The spinless Salpeter equation for a particle of mass 2 in a shifted logarithmic potential

In the continuum in three dimensions (ħ = c = 1), H = √(p² + 4) + V(r), with V = 50 ln(1 + r). Bound the lowest level E for ℓ = 0, 1 and 2. Gaps are relative to the kinetic energy, without the rest mass.

Bounds are rounded outwards (lower ones down, upper ones up). Gaps and other percentages come from the printed numbers.

Two local substitutes for the root give lower bounds. One is Herbst's inequality, which in the sector ℓ is |p| ≥ C/r with C = 2Γ(ℓ/2 + 1)²/Γ(ℓ/2 + ½)². It's applied after √(p² + 4) ≥ s|p| + 2√(1 − s²) for any s in [0, 1]. The other uses that the square root is operator monotone: for any φ(r), 4 + p² ≥ M = 4 + φ′ + (2ℓ + 2)φ/r − φ², so H ≥ V + √M if M ≥ 0. From above, the root lies below each tangent (4 + p² + μ²)/(2μ), which gives a Schrödinger operator, and Ritz's method can take it exactly in momentum space. All bounds are proved in interval arithmetic. Brackets show the gap to the best bound on the other side.

For ℓ = 0, where the kinetic energy is about 5.68 (uncertified):
- With C = 2/π and s = 0.94, V + 0.94C/r ≥ 10.646, with its minimum at r ≈ 0.12, and the mass adds about 0.682, so E ≥ 11.32 (72%).
- φ = 62r e^(−5r) gives M = 4 + 186e^(−5r) − 310r e^(−5r) − 3844r²e^(−10r) and E ≥ 13.78 (28%), tightest at r = 0.
- φ = 51r e^(−5r) + 1.2r/√(0.0025 + r²) gives M = 4 + 3.6/√(0.0025 + r²) − 1.44r²/(0.0025 + r²) − 1.2r²/(0.0025 + r²)^(3/2) + 153e^(−5r) − 255r e^(−5r) − 122.4r²e^(−5r)/√(0.0025 + r²) − 2601r²e^(−10r) and E ≥ 14.09 (23%), tightest at r ≈ 0.12.
- The best φ solves a Klein–Gordon problem: a validated node count shows 4 + p² ≥ max(14.68 − V, 0)², so E ≥ 14.68 (13%).
- The nonrelativistic tangent μ = 2 adds 2 to the level of p²/4 + V, at most 18.109, so E ≤ 20.11 (96%).
- The tangent μ = 7.9 adds about 4.203 to the level of p²/15.8 + V, at most 11.860, so E ≤ 16.07 (24%).
- The radial function e^(−8.7r) has ⟨V⟩ ≈ 7.782 and ⟨p²⟩ = 75.69, so Jensen's inequality would put its kinetic term below 8.927. Its momentum density, ∝ p²/(p² + 75.69)⁴, gives about 7.740, so E ≤ 15.53 (15%).
- Polynomials of 4, 6 and 8 terms times e^(−12r) give E ≤ 15.3923, 15.3907 and 15.3906 (2.0 s).
So 14.68 ≤ E ≤ 15.3906, a gap of 13%. The last Ritz step gained under 0.1% of that.

For ℓ = 1, where the kinetic energy is about 7.76 (uncertified):
- With C = π/2 and s = 0.98, V + 0.98C/r ≥ 16.799, with its minimum at r ≈ 0.19, and the mass adds about 0.398, so E ≥ 17.19 (38%).
- φ = 3r/(0.04 + r²) gives M = 4 + 15/(0.04 + r²) − 15r²/(0.04 + r²)² and E ≥ 18.92 (16%), tightest at r ≈ 0.23.
- φ = 2.7r/(0.04 + r²) + 1.9r/(0.25 + r²) gives M = 4 + 13.5/(0.04 + r²) + 9.5/(0.25 + r²) − 12.69r²/(0.04 + r²)² − 10.26r²/((0.04 + r²)(0.25 + r²)) − 7.41r²/(0.25 + r²)² and E ≥ 19.25 (12%), tightest at r ≈ 0.24.
- The best φ gives E ≥ 19.83 (4.2%).
- The nonrelativistic tangent μ = 2 adds 2 to the level of p²/4 + V, at most 25.218, so E ≤ 27.22 (95%).
- The tangent μ = 10 adds 5.2 to the level of p²/20 + V, at most 15.527, so E ≤ 20.73 (12%).
- The radial function r e^(−11r) has ⟨V⟩ ≈ 10.075 and ⟨p²⟩ = 121, so Jensen's inequality would put its kinetic term below 11.181. Its momentum density, ∝ p⁴/(p² + 121)⁶, gives about 10.200, so E ≤ 20.28 (5.8%).
- Polynomials of 4, 6 and 8 terms times r e^(−15r) give E ≤ 20.1590, 20.1571 and 20.1571 (2.2 s).
So 19.83 ≤ E ≤ 20.1571, a gap of 4.2%. The last Ritz step gained under 0.1% of that.

For ℓ = 2, where the kinetic energy is about 9.38 (uncertified):
- With C = 8/π and s = 0.99, V + 0.99C/r ≥ 21.241, with its minimum at r ≈ 0.25, and the mass adds about 0.282, so E ≥ 21.52 (26%).
- φ = 14e^(−r) gives M = 4 + 84e^(−r)/r − 14e^(−r) − 196e^(−2r) and E ≥ 22.74 (13%), tightest at r ≈ 0.28.
- φ = 19.4e^(−r) − 1.447r/(0.0025 + r²) gives M = 4 − 10.129/(0.0025 + r²) + 116.4e^(−r)/r − 19.4e^(−r) + 0.800191r²/(0.0025 + r²)² + 56.1436r e^(−r)/(0.0025 + r²) − 376.36e^(−2r) and E ≥ 23.28 (6.8%), tightest at r ≈ 0.058 and 0.27.
- The best φ gives E ≥ 23.74 (1.9%).
- The nonrelativistic tangent μ = 2 adds 2 to the level of p²/4 + V, at most 31.011, so E ≤ 33.02 (99%).
- The tangent μ = 11.6 adds about 5.972 to the level of p²/23.2 + V, at most 18.442, so E ≤ 24.42 (7.2%).
- The radial function r² e^(−12r) has ⟨V⟩ ≈ 12.620 and ⟨p²⟩ = 144, so Jensen's inequality would put its kinetic term below 12.166. Its momentum density, ∝ p⁶/(p² + 144)⁸, gives about 11.379, so E ≤ 24.00 (2.8%).
- Polynomials of 4, 6 and 8 terms times r² e^(−12r) give E ≤ 23.9183, 23.9174 and 23.9170 (1.9 s).
So 23.74 ≤ E ≤ 23.9170, a gap of 1.9%. The last Ritz step gained 0.23% of that.

The step from ℓ = 0 to ℓ = 1 is therefore between 4.4 and 5.5.